Boundary terms in a cluster bound for the extended Hubbard model on the dice lattice at n = 1

Spin-½ electrons move on an infinite two-dimensional lattice with sites A, B and C in each cell. Each cell's bonds, with the far end's cell offset in brackets, are A–B, B–A(1,0), C–A(1,0), B–A(0,1), C–A(0,1), C–A(1,1). Coordination numbers are 6 for A, and 3 for B and C.

  H = Σ_bonds [−t T_ij + V q_i q_j] + Σ_sites (U/2) q_i²,

with T_ij = Σ_σ (c†_iσ c_jσ + h.c.) and q_i = n_i − 1. Here t = 1, V = 0.5 and U = 3. There is n = 1 electron per site, and e is the ground-state energy per site.

Take the cluster A00 B00 C00 A01 A10 A11, with sites numbered 1 to 6 in that order. Sites are named by position, so B10 is site B of cell (1,0). Which equalities between the means of equivalent operators raise its lower bound on e most, once the weights of H's own terms are optimized?

Bounds are rounded outwards (lower ones down, upper ones up). Gaps and percentages come from the printed numbers.

Averaging a ground state over the lattice's symmetries keeps its energy and gives equivalent terms equal means. The equivalent sites are B ~ C. So if a cluster operator h has the same total coefficient, for each type of term, as one cell of H, then 3e = ⟨h⟩, which is at least the lowest level λ of h over all sectors of particle number and Sᶻ. Particle–hole symmetry makes a chemical potential unnecessary. A cluster's means refer to the lowest state of h, or to a mixture if there are several. The cluster has the bonds 12 24 25 34 35 36. Equal weights give
  h = −(T_12 + T_24 + T_25 + T_34 + T_35 + T_36) + 0.375(q_1² + q_4² + q_5² + q_6²) + 1.5(q_2² + q_3²) + 0.5(q_1 q_2 + q_2 q_4 + q_2 q_5 + q_3 q_4 + q_3 q_5 + q_3 q_6),
and e ≥ −1.6809. The largest sector has 400 states. Some of the means that should agree are (uncertified)
  q_1² 0.330, q_4² 0.277;
  T_12 1.430, T_24 0.862;
  q_1 q_2 −0.213, q_2 q_4 −0.090.
The optimized weights round to
  h = −0.46(T_12 + T_36)/2 − 5.54(T_24 + T_25 + T_34 + T_35)/4 + 0.1(q_1² + q_6²)/2 + 1.4(q_4² + q_5²)/2 + 3(q_2² + q_3²)/2 + 1.29(q_1 q_2 + q_3 q_6)/2 + 1.71(q_2 q_4 + q_2 q_5 + q_3 q_4 + q_3 q_5)/4.
With 0, 1, 2, … electrons the lowest levels are about 7.50, 2.35, −2.10, −3.90, −4.39, −4.593, −4.593, −4.593, −4.39, −3.90, −2.10, 2.35, 7.50. The proved minimum gives e ≥ −4.5931/3 ≥ −1.5311.

Upper bounds come from trial states. Uncorrelated sites, filled at random so as to minimize just the on-site terms, have energy 0. A Hartree–Fock state (local spins up to 0.34, a net spin of 0.17 per site) gives e ≤ −0.9816. Separate strips holding 5/6 of the bonds, in matrix-product states of bond dimension 50, give e ≤ −0.8898. A gap is the distance from a lower bound to −0.9816, relative to the energy 0.9816 gained over the uncorrelated sites.

If operators F and G are equivalent in the lattice, a multiple of F − G may be added to h, and the best one forces ⟨F⟩ = ⟨G⟩. Below, operators are averaged over the permutations generated by (4 5) and (1 6)(2 3). We write S_i for the spin at i, P_ij = c†_i↑ c†_i↓ c_j↓ c_j↑ + h.c., X_ij = Σ_σ (c†_iσ c_jσ + h.c.)(n_i,−σ − ½), S_ij = ½ c†_i σ c_j + h.c. (σ being the Pauli matrices) and R_kij = c†_k↑ c†_k↓ (c_i↓ c_j↑ + c_j↓ c_i↑) + h.c. For the five types of operator whose means disagree most, among simple ones on up to three orbitals, imposing just the most violated relation gives
  X_45 − X_41, with mean 0.203: e ≥ −1.4970;
  S_4·S_15 − S_1·S_45, with mean 0.114: e ≥ −1.5289;
  q_4² T_12 − q_4² T_25, with mean 0.109: e ≥ −1.5012;
  S_2·S_45 − S_2·S_14, with mean 0.080: e ≥ −1.5279;
  q_1 q_4 − q_4 q_5, with mean 0.077: e ≥ −1.5136.
Each step below makes such trials and keeps the best, reoptimizing all coefficients. An arrow is a translation, and ~ another symmetry.
step | F | G | their sites | ⟨F⟩, ⟨G⟩ before | both after | lower bound | its rise as a share of the starting gap
1 | X_45 | X_41 | A01 A10 ~ A01 A00 | 0.226, 0.023 | 0.023 | −1.4970 | 6.2%
2 | q_1 q_4 | q_4 q_5 | A00 A01 ~ A01 A10 | 0.117, 0.020 | 0.001 | −1.4933 | 0.7%
3 | S_4·S_15 | S_1·S_45 | A01 A00 A10 ~ A00 A01 A10 | 0.019, −0.082 | 0.019 | −1.4892 | 0.7%
4 | R_145 | R_415 | A00 A01 A10 ~ A01 A00 A10 | 0.099, 0.003 | −0.003 | −1.4868 | 0.4%
5 | q_4² S_1·S_5 | q_1² S_4·S_5 | A01 A00 A10 ~ A00 A01 A10 | 0.008, −0.010 | 0.009 | −1.4859 | 0.2%
6 | P_24 | P_12 | B00 A01 ~ A00 B00 | 0.100, 0.082 | 0.095 | −1.4846 | 0.2%
7 | q_2 T_45 | q_2 T_14 | B00 A01 A10 ~ B00 A00 A01 | −0.160, −0.185 | −0.179 | −1.4836 | 0.2%
8 | q_1² S_2·S_4 | q_4² S_1·S_2 | A00 B00 A01 ~ A01 A00 B00 | −0.051, −0.061 | −0.057 | −1.4831 | 0.1%
9 | S_2·S_45 | S_2·S_14 | B00 A01 A10 ~ B00 A00 A01 | −0.154, −0.197 | −0.191 | −1.4810 | 0.4%

Optimizing the weights of H's terms imposes 3 relations and gives −1.5311. Whole families, with Y_ij = Σ_σ (c†_iσ c_jσ + h.c.)(n_i,−σ − n_j,−σ)², add to that:
family | more relations | lower bound | share of that gap closed
+ X_ij | 2 | −1.4966 | 6.3%
+ q_k² T_ij | 2 | −1.4981 | 6.0%
+ P_ij | 2 | −1.5126 | 3.4%
+ q_i q_j | 1 | −1.5136 | 3.2%
+ q_k² S_i·S_j | 4 | −1.5194 | 2.1%
+ q_k T_ij | 2 | −1.5266 | 0.8%
+ S_i·S_j | 2 | −1.5266 | 0.8%
+ q_i² q_j² | 2 | −1.5267 | 0.8%
+ S_k·S_ij | 2 | −1.5272 | 0.7%
+ Y_ij | 1 | −1.5308 | 0.1%
+ the families on up to two orbitals together | 10 | −1.4851 | 8.4%
+ the families on up to three orbitals together | 22 | −1.4778 | 10%
The first eight families' largest mismatches at the optimized weights are X_45 0.226 against X_41 0.023; q_4² T_12 0.292 against q_4² T_25 0.183; P_14 −0.008 against P_45 −0.078; q_1 q_4 −0.001 against q_4 q_5 −0.078; q_4² S_2·S_5 −0.016 against q_4² S_1·S_2 −0.042; q_2 T_14 −0.183 against q_2 T_45 −0.220; S_4·S_5 0.117 against S_1·S_4 0.101; q_1² q_4² 0.098 against q_4² q_5² 0.078.
The family R_kij, with two relations, gains next to nothing alone and has no row. The last row took 0.7 s from a warm start, and the nine chosen relations reach 94% of its gain over their starting point.

The gap 0.4962 of the best bound splits among the terms of H by the difference of their uncertified means:
term | coefficient per site | mean in the bound | in the best trial state | part of the gap
q_i² on A | 0.5 | 0.408 | 0.433 | 0.013
q_i² on B and C | 1 | 0.372 | 0.267 | −0.105
T_ij | −2 | 0.962 | 0.702 | 0.520
q_i q_j | 1 | −0.130 | −0.062 | 0.068

Result: −1.4778 ≤ e ≤ −0.9816, a gap of 51%. The lower bound comes from adding the families on up to three orbitals together, by a separate certificate that is not shown.